Delsarte–Yudin and Cohn–Woo three-point bounds for 45 particles on the sphere S¹⁴ with the Gaussian core exp(−3r²)

N = 45 classical particles lie on the unit sphere in ℝ¹⁵, and r is the chord between two. The energy E sums exp(−3r²) over all 990 pairs, and E₀ is its minimum.

Bounds are rounded outwards (lower ones down, upper ones up). The percentages that pairs and triples leave or close come from the printed bounds, and shares of the slack are rounded so that they add up.

With t = x·y = 1 − r²/2, a pair has f(t) = exp(6t − 6). The zonal polynomials of S¹⁴ are P₁ = t, P₂ = (15t² − 1)/14, P₃ = (17t³ − 3t)/14, P₄ = (323t⁴ − 102t² + 3)/224, … By the addition theorem, each structure factor S_k = 1 + (2/45) Σ_pairs P_k(t) is a sum of squares. For h = Σ c_k P_k,
E = 1012.5 c₀ − 22.5 h(1) + Σ_pairs (f − h) + 22.5 Σ_(k≥1) c_k S_k,
so E₀ ≥ 1012.5 c₀ − 22.5 h(1) if h ≤ f and c₁, c₂, … ≥ 0.

Where should h touch f? The uniform moments are ⟨t^j⟩ = 0, 1/15, 0, 1/85, … If S₁ to S_m vanished, a particle's 44 partners would have Σ t^j = 45⟨t^j⟩ − 1 = −1, 2, −1, −8/17, … up to j = m. Rule m, the Gauss or Radau quadrature for these sums, puts w partners at each root t of a polynomial. As f's derivatives are nonnegative, its Hermite interpolant there is an h ≤ f. Each has c_k ≥ 0, and proves E₀ ≥ 22.5 Σ w f. The last column is the rule's own 1 + Σ w P_(m+1)(t), which no real configuration can make negative. All entries are calculated from the unrounded t and w.
m | polynomial | t (w) | f(t) | lower bound | S_(m+1)
1 | 44t + 1 | −0.023 (44) | 0.002163 | 2.14 | −2.1
2 | (t + 1)(43t − 1) | −1 (1.98), 0.023 (42.02) | 6.144×10⁻⁶, 0.002850 | 2.694 | −1.2
3 | 29t² + 14t − 1 | −0.546 (6.2), 0.063 (37.8) | 9.369×10⁻⁵, 0.003621 | 3.092 | 1.5
At m = 4, the rule has a root outside (−1, 1). Rule 3 has S₅ = 1.2, S₆ = 0.82, S₇ = 0.97, S₈ = 1.0, S₉ = 1.0, and nothing negative up to k = 16, so by duality those degrees add nothing.

For an explicit h of degree 3, round the nodes to −0.5, −0.5, 0.1, 0.1 (doubled where h is tangent). Calculated unrounded and shown to 6 decimals, f's divided differences are
order 0: 0.000123, 0.000123, 0.004517, 0.004517
order 1: 0.00074, 0.007322, 0.027099
order 2: 0.010969, 0.032963
order 3: 0.036656
h = 0.000123 + 0.00074(t + 0.5) + 0.010969(t + 0.5)² + 0.036656(t + 0.5)²(t − 0.1)
= 0.00232 + 0.017208t + 0.043959t² + 0.036656t³
= 0.00525 + 0.023677 P₁ + 0.041029 P₂ + 0.030187 P₃.
Here f − h = (t + 0.5)²(t − 0.1)² f⁽⁴⁾(ξ)/24 ≥ 0, h(1) = 0.10014 and E₀ ≥ 3.06.

Could real particles follow rule 3? Call its shells A, B. The polynomials ℓ_a = Σ ℓ_ak P_k that are 1 on shell a and 0 on the others are 0.1037 − 1.6418 P₁, 0.8963 + 1.6418 P₁. Sums of their products would be uniform averages, so a pair in shell c, at t, would carry 45 Σ ℓ_ak ℓ_bk P_k(t)/n_k − ℓ_a(1)δ_bc − ℓ_b(1)δ_ac triangles with the other sides a and b, where n_k = 1, 15 counts harmonics. The table uses the unrounded t and ℓ.
ab on c | Gram determinant | count
AA on A | −0.219 | −0.854
AB on A | 0.438 | 6.059
BB on A | 0.69 | 31.736
AA on B | 0.438 | 0.995
AB on B | 0.69 | 5.21
BB on B | 0.989 | 31.585
The count is negative for AA on A. About one particle, each of its B partners would see others at azimuthal cosines −0.552 (×5.21), 0.059 (×31.585), so (from the unrounded values) their structure factors on S¹³ would start 0, 0, 0.16, 1.44, 1.23, 0.81.

For three distinct particles x, y, z let u = x·y, v = x·z, p = y·z − uv and q = (1 − u²)(1 − v²). The zonal polynomials of the azimuths about x become Q₀ = 1, Q₁ = p, Q₂ = (14p² − q)/13, Q₃ = (16p³ − 3pq)/13, Q₄ = (96p⁴ − 32p²q + q²)/65, Q₅ = (24p⁵ − 12p³q + pq²)/13, … Averaged over triples, M_k[i, j] = 43⟨u^i v^j Q_k⟩ + ⟨u^(i+j) (1 − u²)^k⟩ is positive semidefinite, by the same addition theorem, and the Gram determinant requires q ≥ p². A semidefinite program adds this up to total degree D, and interval arithmetic verifies its bound.
D | moments | nearest shells t (w) with w > 0.06, uncertified | lower bound | seconds
6 | 22 | −1 (0.1), −0.53 (6.1), 0.02 (13), 0.08 (24.8) | 3.119 | 0.1
8 | 40 | −0.69 (2.1), −0.38 (5.6), 0.07 (36.2), 0.53 (0.1) | 3.219 | 0.8
10 | 66 | …, −0.71 (1), −0.5 (4.1), −0.1 (10.2), 0.1 (28.6), 0.41 (0.1) | 3.2649 | 1.1
12 | 101 | −1 (0.1), −0.53 (5.5), −0.27 (0.7), 0.003 (22.4), 0.14 (15.3) | 3.2747 | 6.8
14 | 146 | −0.99 (0.1), −0.52 (6), −0.001 (21.9), 0.14 (16.1) | 3.2751 | 4.3
16 | 203 | −1 (0.1), −0.52 (6), −2×10⁻⁵ (22.1), 0.14 (15.8) | no gain | 22

The best of 1000 numerical descents has, numerically, 10 kinds of site, with t from −0.767 to 0.273. Its verified energy gives 3.2751 ≤ E₀ ≤ 3.3290. Pairs alone leave 7.1% of the upper bound. Triples close 11.4% of that at D = 6, 53.6% at D = 8, 73.0% at D = 10, 77.1% at D = 12, 77.3% at D = 14 and 77.3% at D = 16, leaving 1.6%.

At D = 8 the gain over pairs (uncertified) falls to 36% without M₀, 23% without M₁ and 72% without M₂. It stays above 95% without any one of q ≥ p², M₃ and M₄. At D = 16, S₁ to S₅ are 0, 0.0048, 0.14, 1.4, 1.1 in the relaxed optimum (where 0 means under 10⁻⁴) and 1.1×10⁻⁵, 0.0039, 0.28, 1.3, 1.2 in the trial. On the trial, the certificate's slack comes from penalized triangles (72%), M₀ (12%), M₂ (10%) and smaller terms (6%).